He⁺ in a hard sphere with an electric field

In atomic units and without spin, H = ½p² − 2/r + 6z in the continuum ball r < 1, with ψ = 0 at its wall. Enclose E, the lowest level with L_z = 2. Levels are counted within that sector.

Bounds are rounded outwards (lower ones and floors down, upper ones up). Gaps come from the printed numbers.

Split off U = 6z, which is at least −6 in the ball. The rest separates, and local energies bound its first levels:
level | orbital | at least | with U = −6
1 | 3d | 13.31 | 7.31
2 | 4f | 21.36 | 15.36
3 | 5g | 30.58 | 24.58

Try f = r²(1 − r)Y(2, 2), where Y(ℓ, m) are normalized spherical harmonics with Condon–Shortley signs.
  zY(2, 2) = r[(√7/7)Y(3, 2)], and ⟨r⟩ = 7/10.
With ⟨½p²⟩ = 18 and ⟨1/r⟩ = 3/2, E ≤ 18 − 3 ≤ 15.00, and the variance is 140.0. Temple's bound E ≥ ⟨H⟩ − variance/(ρ − ⟨H⟩) needs a floor ρ under level 2 but above ⟨H⟩, and 15.36 is one.

To raise it, replace U by sU − 6(1 − s), so that every level rises with s. A floor ρ for one level then stays valid at larger s. There, each negative root of (H − ρ)v = μ(H − ρ)²v in a basis gives a floor ρ + 1/μ for one of the levels below (Lehmann). With 105 polynomials, and each s chosen beforehand from their Ritz values:
s | floor used | new floors, from level 1 | seconds, given the matrices
1 | 24.58 for level 3 | 13.04, 21.26 | 0.005
With ρ = 21.26 as the floor for level 2, the single function f gives about 15.000 − 140.0/6.26, so E ≥ −8. Four orthogonal functions, each normalized, do better:
function | row of H | row of H² | coefficient
r²(1 − r)Y(2, 2) | 15.0000, 7.2375, 1.6181, 0 | 365.018, 805.175, 68.971, 34.104 | 50
r²(1 − r)(r − 7/10)Y(2, 2) | 7.2375, 44.5238, 0.5855, 1.4064 | 805.175, 3692.873, 70.704, 177.655 | −11
r³(1 − r)Y(3, 2) | 1.6181, 0.5855, 24.7500, 11.9696 | 68.971, 70.704, 1004.780, 2043.281 | −4
r³(1 − r)(r − 3/4)Y(3, 2) | 0, 1.4064, 11.9696, 63.9167 | 34.104, 177.655, 2043.281, 8216.429 | 1
That mixture has ⟨H⟩ ≈ 34663.6329/2638 ≈ 13.1401, ⟨H²⟩ ≈ 459772.336/2638 ≈ 174.288 and variance 1.63, so 12.93 ≤ E ≤ 13.15.

Lehmann's lower bound is Temple's for the best mixture. Here it and Ritz's upper bound use polynomials in r, x, y and z that vanish at the wall, and Δ ≈ 8.22 is the distance to level 2.
degree | functions | Lehmann from 15.36 | Lehmann from 21.26 | Ritz | gap/Δ | seconds, given the matrices
3 | 1 | −374 | −8 | 16 | 2.9 | 0.003
4 | 3 | 11.9 | 12.94 | 13.15 | 0.026 | 0.003
5 | 6 | 12.69 | 12.959 | 13.049 | 0.011 | 0.004
6 | 10 | 13.020 | 13.0400 | 13.0412 | 1.5e-4 | 0.003
7 | 15 | 13.0397 | 13.04058 | 13.04081 | 2.8e-5 | 0.004
9 | 28 | 13.0407909 | 13.04079171 | 13.04079203 | 3.9e-8 | 0.006

The best function has ⟨z⟩ ≈ −0.0890 (f has 0), and its largest weights are 0.9676 on Y(2, 2), 0.0320 on Y(3, 2), 3.5e-4 on Y(4, 2) and 1.8e-6 on Y(5, 2) (uncertified).

Scaling the applied field:
factor | steps in s | level 2's floor before | after | lower | upper
0.1 | 0 | 20.76 | 20.76 | 13.3073 | 13.3074
0.3 | 1 | 19.56 | 21.35 | 13.2856 | 13.2857
0.7 | 1 | 17.16 | 21.31 | 13.1775 | 13.1776
1 | 1 | 15.36 | 21.26 | 13.0407 | 13.0408
1.3 | 1 | 13.56 | 21.19 | 12.8575 | 12.8576